Be₂⁷⁺ at a bond length of 2.5, lowest δg state: bounding the mean distance from a nucleus from both sides by a moment bootstrap

An electron moves around two fixed nuclei on the z axis: A, of charge 4, at z = −1.25, and B, of charge 4, at z = 1.25. Its distances are a from A and b from B. E is the lowest level with angular momentum 2 about the z axis. In atomic units, without the constant Coulomb energy between A and B,
  H = −∇²/2 + V, with V = −4/a − 4/b.
Take it as known from a trial state that E ≤ −2.36074. The trial state's other means are not bounds, however. The task is to bound the mean distance from a nucleus in the exact state, without a basis set.

Use the prolate spheroidal coordinates λ = 2(a + b)/5 and μ = 2(a − b)/5, and let p = λ² − μ², so that λ ≥ 1, −1 ≤ μ ≤ 1 and V = −32λ/(5p). The lowest state is unique and has no nodes beyond those that its symmetry forces, so it is χ times a function of λ and μ that is even in μ, where χ = (x + iy)². As ∇²χ = 0, ∇²(χf) = χΔf, where Δf = ∇²f + 2∇χ·∇f/χ. Then
  |∇λ|² = 16(λ² − 1)/(25p), |∇μ|² = 16(1 − μ²)/(25p), ∇λ·∇μ = 0, Δλ = 96λ/(25p), Δμ = −96μ/(25p).
The quantity to bound is the mean of O = 5λ/4. In the trial state, which comes from a large variational calculation, this mean is about 2.403 (computed).

Let ψ be the lowest state, ⟨X⟩ the mean of X with weight |ψ|², and g = ∇ ln(ψ/χ). For any function f, ⟨f(H − E)⟩ = 0, which after integrating by parts reads
  ⟨f|g|²/2 + f(V − E) − Δf/4⟩ = 0.
For any vector field Y, integrating by parts gives
  ⟨Y·g + div Y/2⟩ = 0,
where div includes the weight |χ|², so that div(h∇v) = ∇h·∇v + hΔv. Here Y and ∇f must stay bounded near the charges, have no jumps, and grow at most like a power, so that no boundary term is left. The bootstrap keeps a few of these identities, forgets that they come from a wave function, and allows any probability distribution of the configuration and of g that satisfies them. The bound is the most extreme mean of any allowed distribution. An identity that this distribution already satisfies can't improve it alone. One that it violates may not either, if other distributions tie with it. To prove a bound, add the identities with multipliers, so that f and Y become sums. Completing the square in g gives
  ⟨f(V − E) − Δf/4 + div Y/2 − |Y|²/(2f)⟩ ≤ 0, provided that f ≥ 0.
As f ≥ 0, this stays true with E raised to −2.36074. Call the function in these brackets U. Then if O + U ≥ C everywhere, ⟨O⟩ ≥ C, and if O − U ≤ C everywhere, ⟨O⟩ ≤ C. “Proved” means that this was verified rigorously for all configurations by Bernstein subdivision. Proved bounds are rounded outwards. Limits are for ε → 0⁺, and a vanishing probability can still add to a mean that is large there. The distributions are rounded, so they meet even the kept identities only to within about 3% of their terms.

Each round scans a list of 26 simple identities for single additions, taking each f with its matching Y. It also looks for groups, by adding all the identities up to some degree and, if they gain, dropping the least useful in turn. It sets aside additions that gain too little, are numerically doubtful, or would bring more than 6 new identities or 14 in all. Of the rest it keeps the one with the largest estimate of ln(old gap/new gap)/(n + 1), even if another has a better bound. Here n is the number of identities added, and the gap is to the trial state's mean of O. Any other additions shown are picked afterwards, and only if their bounds are worse and don't nearly tie. The tests on the distributions also come afterwards, and play no part in the choice.

First the lower bound. Start with (1) and (2):
  (1) f = 1: ⟨|g|²⟩/2 − 32⟨λ/p⟩/5 − E = 0.
  (2) Y = ∇λ: ⟨∇λ·g⟩ + 48⟨λ/p⟩/25 = 0.
With f = 0.08 and Y = 0.4∇λ, ⟨O⟩ ≥ 1.65 is proved.

Round 1. Some of the candidate identities:
  (3) Y = μ²∇λ: ⟨μ²∇λ·g⟩ + 48⟨λμ²/p⟩/25 = 0.
  (4) f = λ: ⟨λ|g|²⟩/2 − 24⟨λ/p⟩/25 − 32⟨λ²/p⟩/5 − E⟨λ⟩ = 0.
  (5) Y = λ∇λ: ⟨λ∇λ·g⟩ + 56⟨λ²/p⟩/25 − 8⟨1/p⟩/25 = 0.
  (6) Y = μ∇μ: ⟨μ∇μ·g⟩ + 8⟨1/p⟩/25 − 56⟨μ²/p⟩/25 = 0.
Adding identities to those kept so far would give (computed):
  (3): no gain (meaning under about 1% of what is left to gain)
  (4) and (5): ⟨O⟩ ≥ 1.70
  (6): ⟨O⟩ ≥ 2.08
Keep (6). With f = 1.7 and Y = 5∇λ − 2μ∇μ, ⟨O⟩ ≥ 2.07 is proved.
The allowed distribution with the smallest ⟨O⟩ is about this one (computed), which no wave function has:
  probability 1 at λ = 1.67, μ = 0.44 (1.5 from B), with g = −2.94∇λ + 0.52∇μ

Round 2. Some of the candidate identities, tested on this distribution with E = −2.36074:
  (7) f = λμ²: ⟨λμ²|g|²⟩/2 − 8⟨λ/p⟩/25 + 32⟨λμ²/p⟩/25 − 32⟨λ²μ²/p⟩/5 − E⟨λμ²⟩ = 0.
    Here the left side is 0.63 − 0.21 + 0.16 − 1.33 + 0.76 ≈ 0.01.
  (8) Y = λμ²∇λ: ⟨λμ²∇λ·g⟩ + 56⟨λ²μ²/p⟩/25 − 8⟨μ²/p⟩/25 = 0.
    Here the left side is −0.419 + 0.466 − 0.024 ≈ 0.023.
  (9) f = λ²: ⟨λ²|g|²⟩/2 + 8⟨1/p⟩/25 − 56⟨λ²/p⟩/25 − 32⟨λ³/p⟩/5 − E⟨λ²⟩ = 0.
    Here the left side is 5.4 + 0.1 − 2.4 − 11.5 + 6.6 ≈ −1.8.
  (10) Y = λ²∇λ: ⟨λ²∇λ·g⟩ + 64⟨λ³/p⟩/25 − 16⟨λ/p⟩/25 = 0.
    Here the left side is −3.62 + 4.59 − 0.41 ≈ 0.56.
  (4) as above.
    Here the left side is 3.23 − 0.62 − 6.88 + 3.94 ≈ −0.33.
  (5) as above.
    Here the left side is −2.17 + 2.41 − 0.12 ≈ 0.12.
  (3) as above.
    Here the left side is −0.251 + 0.239 ≈ −0.012.
  (11) f = μ²: ⟨μ²|g|²⟩/2 − 8⟨1/p⟩/25 + 56⟨μ²/p⟩/25 − 32⟨λμ²/p⟩/5 − E⟨μ²⟩ = 0.
    Here the left side is 0.374 − 0.123 + 0.167 − 0.797 + 0.457 ≈ 0.078.
Adding identities to those kept so far would give (computed):
  (7) and (8): ⟨O⟩ ≥ 2.10
  (9) and (10): no gain
  (4) and (5): ⟨O⟩ ≥ 2.20
  (3): no gain
  (3) and (11): ⟨O⟩ ≥ 2.09
Keep (4) and (5). Leaving one of them out would give, for example (computed):
  (4) alone: no gain
With f = 2.5 + 0.52λ and Y = (6 + 2λ)∇λ − 4μ∇μ, ⟨O⟩ ≥ 2.19 is proved.
The allowed distribution with the smallest ⟨O⟩ is about this one (computed), which no wave function has:
  probability 0.97 at λ = 1.66, μ = 0.42 (1.6 from B), with g = −2.77∇λ + 0.5∇μ
  probability 0.03 at λ = 2.5, μ = 1 (on the axis, 1.9 from B), with g = −2.89∇λ + 1.05∇μ
  probability 0.081ε at λ = 1/ε + 1, μ = 0 (far away, in the midplane), with g = −3.85∇λ

Round 3. Some of the candidate identities, tested on this distribution with E = −2.36074:
  (12) Y = λμ∇μ: ⟨λμ∇μ·g⟩ + 8⟨λ/p⟩/25 − 56⟨λμ²/p⟩/25 = 0.
    Here the left side is 0.069 + 0.204 − 0.279 ≈ −0.006.
  (9) as above.
    Here the left side tends to +∞.
  (10) as above.
    Here the left side tends to −∞.
Adding identities to those kept so far would give (computed):
  (12): no gain
  (9) and (10): ⟨O⟩ ≥ 2.333
Keep (9) and (10). With f = 6.413 − 1.35λ + 0.1λ² and Y = (13 − λ − 0.06λ²)∇λ − 5.2μ∇μ, ⟨O⟩ ≥ 2.33 is proved.
The allowed distribution with the smallest ⟨O⟩ is about this one (computed), which no wave function has:
  probability 0.59 at λ = 1.5, μ = 0.48 (1.3 from B), with g = −2.46∇λ + 0.54∇μ
  probability 0.41 at λ = 2.38, μ = 0.18 (2.8 from B), with g = −2.73∇λ + 0.25∇μ

Round 4. Some of the candidate identities, tested on this distribution with E = −2.36074:
  (11) as above.
    Here the left side is 0.194 − 0.117 + 0.156 − 0.682 + 0.352 ≈ −0.097.
  (3) as above.
    Here the left side is −0.152 + 0.205 ≈ 0.053.
Adding identities to those kept so far would give (computed):
  (3) and (11): ⟨O⟩ ≥ 2.365
Keep (3) and (11). Leaving one of them out would give, for example (computed):
  (3) alone: ⟨O⟩ ≥ 2.347
  (11) alone: ⟨O⟩ ≥ 2.340
With f = 11.12 − 1.82λ + 0.13λ² + 1.07μ² and Y = (22.6 − 0.85λ − 0.2λ² + 3μ²)∇λ − 8.7μ∇μ, ⟨O⟩ ≥ 2.363 is proved.

Now the upper bound. Start with (1) and (2).
No bound is found with these alone, so the search first adds (4), (5) and (6).
With f = 1.35 + 1.3λ and Y = (3.7 + 2.7λ)∇λ − 4.5μ∇μ, ⟨O⟩ ≤ 2.48 is proved.
The allowed distribution with the largest ⟨O⟩ is about this one (computed), which no wave function has:
  probability 0.82 at λ = 1.69, μ = 0.36 (1.7 from B), with g = −2.33∇λ + 0.46∇μ
  probability 0.18 at λ = 3.3, μ = 1 (on the axis, 2.9 from B), with g = −2.24∇λ + 0.798∇μ

Round 1. Some of the candidate identities, tested on this distribution with E = −2.36074:
  (12) as above.
    Here the left side is 0.047 + 0.182 − 0.282 ≈ −0.053.
  (3) as above.
    Here the left side is −0.366 + 0.242 ≈ −0.124.
  (13) Y = μ³∇μ: ⟨μ³∇μ·g⟩ + 24⟨μ²/p⟩/25 − 72⟨μ⁴/p⟩/25 = 0.
    Here the left side is 0.0036 + 0.0549 − 0.0670 ≈ −0.0085.
Adding identities to those kept so far would give (computed):
  (12): ⟨O⟩ ≤ 2.435
  (3): ⟨O⟩ ≤ 2.444
  (13): ⟨O⟩ ≤ 2.477
Keep (12). With f = 0.925 + 1.943λ and Y = (2.6 + 4.5λ)∇λ + (−2.4μ − 1.6λμ)∇μ, ⟨O⟩ ≤ 2.436 is proved.
The allowed distribution with the largest ⟨O⟩ is about this one (computed), which no wave function has:
  probability 0.827 at λ = 1.97, μ = 0.44 (1.9 from B), with g = −2.41∇λ + 0.51∇μ
  probability 0.1 at λ = 2.12, μ = 0.44 (2.1 from B), with g = −2.41∇λ + 0.51∇μ
  probability 0.073 at λ = 1, μ = 0.46 (between A and B, 0.68 from B), with g = −2.48∇λ + 0.64∇μ
  probability 0.037ε at λ = 1/ε + 1, μ = 0 (far away, in the midplane), with g = −2.32∇λ

Round 2. Some of the candidate identities, tested on this distribution with E = −2.36074:
  (3) as above.
    Here the left side is −0.217 + 0.220 ≈ 0.003.
  (13) as above.
    Here the left side is 0.0085 + 0.0648 − 0.0387 ≈ 0.0346.
  (14) f = λ³: ⟨λ³|g|²⟩/2 + 24⟨λ/p⟩/25 − 96⟨λ³/p⟩/25 − 32⟨λ⁴/p⟩/5 − E⟨λ³⟩ = 0.
    Here the left side tends to +∞.
  (15) Y = λ³∇λ: ⟨λ³∇λ·g⟩ + 72⟨λ⁴/p⟩/25 − 24⟨λ²/p⟩/25 = 0.
    Here the left side tends to −∞.
Adding identities to those kept so far would give (computed):
  (3): no gain
  (13): ⟨O⟩ ≤ 2.414
  (14) and (15): ⟨O⟩ ≤ 2.433
Keep (13). With f = 1.0749 + 2.198λ and Y = (2.94 + 5.2λ)∇λ + (−2.77μ − 1.8λμ + 0.7μ³)∇μ, ⟨O⟩ ≤ 2.414 is proved.
The allowed distribution with the largest ⟨O⟩ is about this one (computed), which no wave function has:
  probability 0.85 at λ = 2.02, μ = 0.46 (2.0 from B), with g = −2.44∇λ + 0.52∇μ
  probability 0.15 at λ = 1.2, μ = 0.17 (1.3 from B), with g = −2.47∇λ + 0.22∇μ
  probability 0.041ε at λ = 1/ε + 1, μ = 0 (far away, in the midplane), with g = −2.37∇λ
  probability 0.026ε at λ = 1 + ε, μ = 1 (at B), with g = −2.49∇λ + 1.18∇μ

Round 3. Some of the candidate identities, tested on this distribution with E = −2.36074:
  (16) f = λμ⁴: ⟨λμ⁴|g|²⟩/2 − 48⟨λμ²/p⟩/25 + 24⟨λμ⁴/p⟩/5 − 32⟨λ²μ⁴/p⟩/5 − E⟨λμ⁴⟩ = 0.
    Here the left side is 0.118 − 0.212 + 0.158 − 0.341 + 0.182 ≈ −0.095.
  (3) as above.
    Here the left side is −0.226 + 0.212 ≈ −0.014.
  (17) Y = λμ⁴∇λ: ⟨λμ⁴∇λ·g⟩ + 56⟨λ²μ⁴/p⟩/25 − 8⟨μ⁴/p⟩/25 = 0.
    Here the left side is −0.096 + 0.119 − 0.007 ≈ 0.016.
  (8) as above.
    Here the left side is −0.454 + 0.464 − 0.020 ≈ −0.010.
  (9) as above.
    Here the left side tends to +∞.
  (10) as above.
    Here the left side tends to −∞.
Adding identities to those kept so far would give (computed):
  (3): ⟨O⟩ ≤ 2.4131
  (8): no gain
  (9) and (10): ⟨O⟩ ≤ 2.4134
  (16) and (17): ⟨O⟩ ≤ 2.4082
Keep (16) and (17). Leaving one of them out would give, for example (computed):
  (16) alone: no gain
  (17) alone: no gain
With f = 1.1607 + 2.384λ − 0.12λμ⁴ and Y = (3.142 + 5.71λ − 0.33λμ⁴)∇λ + (−2.726μ − 2.1λμ + 0.56μ³)∇μ, ⟨O⟩ ≤ 2.4084 is proved.
The allowed distribution with the largest ⟨O⟩ is about this one (computed), which no wave function has:
  probability 0.488 at λ = 1.86, μ = 0 (in the midplane), with g = −2.46∇λ
  probability 0.45 at λ = 2.01, μ = 0.6 (1.8 from B), with g = −2.45∇λ + 0.68∇μ
  probability 0.062 at λ = 1, μ = 0.4 (between A and B, 0.75 from B), with g = −2.5∇λ + 0.53∇μ
  probability 0.052ε at λ = 1/ε + 1, μ = 0 (far away, in the midplane), with g = −2.4∇λ
  probability 0.012ε at λ = 1 + ε, μ = 1 (at B), with g = −2.49∇λ + 1.25∇μ

Round 4. Some of the candidate identities, tested on this distribution with E = −2.36074:
  (3) as above.
    Here the left side is −0.210 + 0.204 ≈ −0.006.
  (11) as above.
    Here the left side is 0.262 − 0.110 + 0.138 − 0.680 + 0.406 ≈ 0.016.
  (9) as above.
    Here the left side tends to +∞.
  (10) as above.
    Here the left side tends to −∞.
  (14) as above.
    Here the left side tends to +∞.
  (15) as above.
    Here the left side tends to −∞.
Adding identities to those kept so far would give (computed):
  (3): no gain
  (3) and (11): ⟨O⟩ ≤ 2.4080
  (9) and (10): ⟨O⟩ ≤ 2.4079
  (14) and (15): ⟨O⟩ ≤ 2.4079
  (3), (9), (10) and (11): ⟨O⟩ ≤ 2.4062
Keep (3), (9), (10) and (11). Leaving one of them out would give, for example (computed):
  (3), (9) and (11) alone: ⟨O⟩ ≤ 2.4078
  (9), (10) and (11) alone: ⟨O⟩ ≤ 2.4070
With f = 0.429 + 1.179λ + 0.295λ² + 0.44μ² − 0.047λμ⁴ and Y = (1.44 + 2.57λ + 0.8λ² + 0.8μ² − 0.14λμ⁴)∇λ + (−1.27μ − 1.4λμ − 0.03μ³)∇μ, ⟨O⟩ ≤ 2.4064 is proved.

Together, 2.363 ≤ ⟨O⟩ ≤ 2.4064.